Ground-state bootstrap of coupled anharmonic modes

On the whole of ℝ³, with ħ = 1, H = ½(p_x² + p_y² + p_z²) + V and
  V = 0.5x⁴ − 2y² + 0.25y⁴ − 2z² + z⁴ + 0.5x²y² − xyz.
Bound the ground energy E₀ on both sides.

Bounds, including derived ones, are rounded outwards (lower ones down, upper ones up). Widths, growth factors and percentages come from the printed numbers.

The ground state is invariant under (y, z) → (−y, −z) and (x, z) → (−x, −z). The partial derivatives of V are
  V_x = 2x³ + xy² − yz
  V_y = x²y + y³ − xz − 4y
  V_z = 4z³ − xy − 4z
Stationarity, ⟨[H, O]⟩ = 0, gives
  O = xp_x: ⟨p_x²⟩ = 2⟨x⁴⟩ + ⟨x²y²⟩ − ⟨xyz⟩
  O = yp_y: ⟨p_y²⟩ = ⟨x²y²⟩ + ⟨y⁴⟩ − ⟨xyz⟩ − 4⟨y²⟩
  O = zp_z: ⟨p_z²⟩ = 4⟨z⁴⟩ − ⟨xyz⟩ − 4⟨z²⟩
So E₀ = ⟨ε⟩, with ε = 1.5x⁴ + 1.5x²y² + 0.75y⁴ + 3z⁴ − 2.5xyz − 4y² − 4z².

Every state has ⟨O†O⟩ ≥ 0, and the ground state also has ⟨O†[H, O]⟩ ≥ 0, as O cannot lower its energy. For O = ∂_x + W, with a polynomial W, these are ⟨P⟩ ≥ 0 and ⟨N⟩ ≥ 0, where
  P = xV_x + W² − W_x, N = ½V_xx − 2WV_x + 0.5|∇W|², and likewise in the other variables.

From below:
  O = ∂_x + 2x − 0.4yz: P₁ = 2x⁴ + x²y² + 0.16y²z² − 2.6xyz + 4x² − 2
  O = ∂_y + 0.2y − 0.4xz: P₂ = x²y² + 0.16x²z² + y⁴ − 1.16xyz − 3.96y² − 0.2
  O = ∂_z + 0.6z − 0.4xy: P₃ = 0.16x²y² + 4z⁴ − 1.48xyz − 3.64z² − 0.6
  ε − 0.5P₁ − 0.5P₂ − 0.5P₃ = 0.5x⁴ + 0.42x²y² − 0.08x²z² + 0.25y⁴ − 0.08y²z² + z⁴ + 0.12xyz − 2x² − 2.02y² − 2.18z² + 1.4
This equals −4.6 + Σ vᵀGv, where the positive pivots of G's Gaussian elimination show that it is a sum of squares:
  v = (z², y², x², 1), G = [1, −0.04, −0.04, −1.1335; −0.04, 0.25, 0.188, −1.01; −0.04, 0.188, 0.5, −1; −1.1335, −1.01, −1, 6], pivots ≈ 1.0, 0.25, 0.36, 0.052
  v = (xy, z), G = [0.044, 0.06; 0.06, 0.087], pivots ≈ 0.044, 0.0052
Hence E₀ ≥ −4.6.

From above:
  O = ∂_x + 2.3x: N₄ = −9.2x⁴ − 4.6x²y² + 4.6xyz + 3x² + 0.5y² + 2.645
  O = ∂_y + 0.6y: N₅ = −1.2x²y² − 1.2y⁴ + 1.2xyz + 0.5x² + 6.3y² − 1.82
  O = ∂_z + 2.3z: N₆ = −18.4z⁴ + 4.6xyz + 24.4z² + 0.645
  −ε − 0.228N₄ − 0.644N₅ − 0.164N₆ = 0.5976x⁴ + 0.3216x²y² + 0.0228y⁴ + 0.0176z⁴ − 0.076xyz − 1.006x² − 0.1712y² − 0.0016z² + 0.46324
This equals 0 + Σ vᵀGv:
  v = (z², y², x², 1), G = [0.0176, 0, 0, −0.0108; 0, 0.0228, 0.1108, −0.0856; 0, 0.1108, 0.5976, −0.503; −0.0108, −0.0856, −0.503, 0.46324], pivots ≈ 0.018, 0.023, 0.059, 0.0072
  v = (xy, z), G = [0.1, −0.038; −0.038, 0.02], pivots ≈ 0.10, 0.0056
Hence E₀ ≤ 0.

Give weight 1 to x, y and z and weight 2 to each momentum. Both conditions, for all O up to a total weight, and stationarity, for products of two such O, form a semidefinite program in the moments. Its least and greatest ⟨H⟩ bound E₀, and its duals are checked exactly. The width between the bounds is relative to the zero-point energy, E₀ − min V ≈ 3.59.

constraints | free moments | lower | upper | width | seconds
⟨V⟩ with position moments only | 10 | −5.5253 | none | — | 0.03
weight 2, without ⟨O†[H, O]⟩ ≥ 0 | 10 | −4.22 | none | — | 0.05
weight 2 (13 operators) | 13 | −4.22 | −0.08 | 1.2 | 0.05
weight 3 (32 operators) | 35 | −2.16 | −0.41 | 0.49 | 0.2
weight 4 (71 operators) | 71 | −1.955 | −1.31 | 0.18 | 1
weight 5 (140 operators) | 142 | −1.9403 | −1.893 | 0.013 | 11
weight 6 (259 operators) | 245 | −1.93899 | −1.9317 | 0.0020 | 95

Trial states give E₀ ≤ −1.77 (Hartree product) and E₀ ≤ −1.93852 (24 oscillator states a variable). The bootstrap's upper bound passes the first at weight 5.

With constraints left out at weight 4, each bound's distance from the opposite end of the best interval, [−1.93899, −1.93852], grows by the factor in brackets:

restriction | lower | upper
no O above weight 2 mixes variables | −2.036 (×5.9) | −1.11 (×1.3)
no O above weight 2 mixes three variables | −1.956 (×1.1) | −1.30 (×1.0)
⟨O†O⟩ only to weight 3 | −2.15 (×13) | −1.16 (×1.2)
no O of weight 4 acts on x | −1.970 (×1.9) | −1.25 (×1.1)
no O of weight 4 acts on y | −2.09 (×9.2) | −0.54 (×2.2)

The same constraints bound other means. The further columns are uncertified.

mean of | certified at weight 4 | a loose optimum at weight 2, without ⟨O†[H, O]⟩ ≥ 0 | Hartree product state
x² | [0.280, 0.324] | 0.40 | 0.23
y² | [2.3, 3.5] | 3.85 | 3.31
z² | [0.58, 0.79] | 1.23 | 0.58
x²y² | [0.64, 1.04] | 1.52 | 0.77
y²z² | [1.4, 2.8] | 4.75 | 1.92
x²z² | [0.192, 0.271] | 0.49 | 0.13
x⁴ | [0.221, 0.287] | 0.16 | 0.16
p_x² | [0.96, 1.12] | 1.00 | 1.08

The covariance of x² and y² is in [−0.50, 0.40], which leaves its sign open. A Gaussian with variances 0.23, 0.2 and 0.44, centred at (0, 1.8, 0), gives E₀ ≤ −1.625, above the best upper bound by 8.7% of the zero-point energy. The harmonic approximation min V + ½Σω, with min V ≈ −5.525 and ω ≈ 2.16, 2.88, 3.40, gives −1.305, which is provably too high.